14 repelling beads joined by 17 springs into two beads bridged by strands of 3, 3, 3, 3 and 5 springs

Classical beads a to n move in three dimensions. Each of the springs ab, af, ah, aj, an, bc, cd, de, dg, di, dk, ef, gh, ij, kl, lm, mn has the energy r²/2, and each of the 91 pairs of beads adds 1/r, r being their distance. Springs can cross. Enclose the lowest energy E₀.

Bounds are rounded outwards (lower ones down, upper ones up), the best c down, and energies in other dimensions up. Unless stated otherwise, gaps come from the printed bounds.

For any w > 0, 1/r ≥ m(w) − wr²/2 with m = (3/2)w^(1/3), and equality at w = 1/r³. Giving each pair a weight w leaves Σ m(w) plus a quadratic form in the positions, with the matrix Ω = L − L(w), where L is the springs' graph Laplacian and L(w) that of the weights. So Ω ⪰ 0 proves E₀ ≥ Σ m(w).

Equal weights. The degrees are 5, 2, 2, 5, 2, 2, 2, 2, 2, 2, 2, 2, 2, 2, and det(λ − L) = λ(λ − 1)⁴(λ − 2)(λ − 3)³(λ² − 10λ + 23)(λ³ − 9λ² + 19λ − 7). Its lowest nonzero root, 0.46593, must cover the eigenvalue 14w of L(w), so w = 0.03328 (rounded down) and E₀ ≥ 43.90.

Paths. There are 17, 32, 32, 10 pairs at graph distances D = 1, 2, 3, 4. Try w = c/D³. By Cauchy–Schwarz a pair's r² is at most D times the sum of r² along a shortest path, so it loads each spring there by c/D², shared equally among such paths. The loads, divided by c, are
an dk: 1 + 5/4 + 9/9 + 5/16 = 3.5625
ab af ah aj cd de dg di: 1 + 5/4 + (21/4)/9 + (7/5)/16 = 2.9208
kl mn: 1 + 2/4 + 6/9 + (22/5)/16 = 2.4417
bc ef gh ij: 1 + 2/4 + (21/4)/9 + (7/5)/16 = 2.1708
lm: 1 + 2/4 + 3/9 + (22/5)/16 = 2.1083
Loads up to 1 keep Ω ⪰ 0, so c ≈ 0.2807. The unrounded c gives m ≈ 0.9821, 0.4911, 0.3274, 0.2455 and E₀ ≥ 45.34. Testing Ω directly allows c = 0.4162, for 51.70.

Free weights. E is convex in the Gram matrix of the beads, so its minimum in 13 dimensions is easy to find, and its unrounded distances give the best w, here rounded down.
pairs | D | r | w | m | r in 3D
ab af ah aj cd de dg di | 1 | 1.550 | 0.268 | 0.9671 | 1.50–1.59
an dk | 1 | 1.771 | 0.18 | 0.8469 | 1.82
bc ef gh ij | 1 | 1.295 | 0.46 | 1.1579 | 1.30–1.34
kl mn | 1 | 1.411 | 0.356 | 1.0631 | 1.44
lm | 1 | 1.318 | 0.436 | 1.1374 | 1.35
ac ae ag ai bd df dh dj | 2 | 2.272 | 0.0852 | 0.6600 | 2.25–2.33
am dl | 2 | 2.972 | 0.0381 | 0.5047 | 3.03
bf bh bj ce cg ci eg ei fh fj gi hj | 2 | 2.322 | 0.0799 | 0.6461 | 1.72–2.79
bn ck ek fn gk hn ik jn | 2 | 2.720 | 0.0497 | 0.5515 | 2.13–3.26
km ln | 2 | 2.380 | 0.0741 | 0.6300 | 2.44
ad | 3 | 2.131 | 0.103 | 0.7031 | 2.17
al dm | 3 | 3.412 | 0.0251 | 0.4392 | 3.48
be bg bi cf ch cj eh ej fg fi gj hi | 3 | 2.659 | 0.0532 | 0.5642 | 2.17–3.09
bk cn en fk gn hk in jk | 3 | 3.318 | 0.0273 | 0.4517 | 2.88–3.81
bm cl el fm gl hm il jm | 3 | 3.684 | 0.0199 | 0.4065 | 2.97–4.35
kn | 3 | 2.788 | 0.0461 | 0.5378 | 2.89
ak dn | 4 | 3.013 | 0.0365 | 0.4976 | 3.09
bl cm em fl gm hl im jl | 4 | 3.909 | 0.0167 | 0.3834 | 3.25–4.56
Ω has the diagonal 3.205, 0.674, 0.674, 3.205, 0.674, 0.674, 0.674, 0.674, 0.674, 0.674, 0.999, 0.924, 0.924, 0.999, and exact elimination finds only the positive pivots 3.20, 0.507, 0.137, 0.342, 0.482, 0.003, 0.456, 0.002, 0.414, 0.002, 0.171, 0.01, 0.009. So E₀ ≥ 56.85. Weights of 14 digits (0.02 s) give 56.88, and with the best of 150 descents in 3D,
56.88 ≤ E₀ ≤ 58.04.

Relative to the upper bound, the gap is 24% with equal weights, 22% with paths, 11% with the best c and 2.0% with free weights. The relaxed optimum spans 5 dimensions (numerically), with Σx² = 22.7, 10.4, 5.39, 5.39, 5.39 along its principal axes. The trial has Σx² = 28.7, 10.9, 10.7. Of the gap, from unrounded values, 0.2% is the quadratic form Ω, and the tangents lose 99.8%, led by the rows of bf (38.9%), be (17.6%) and bn (17.6%). The best energies found in 1D (83.44) and in 2D (61.86) obey the same bound.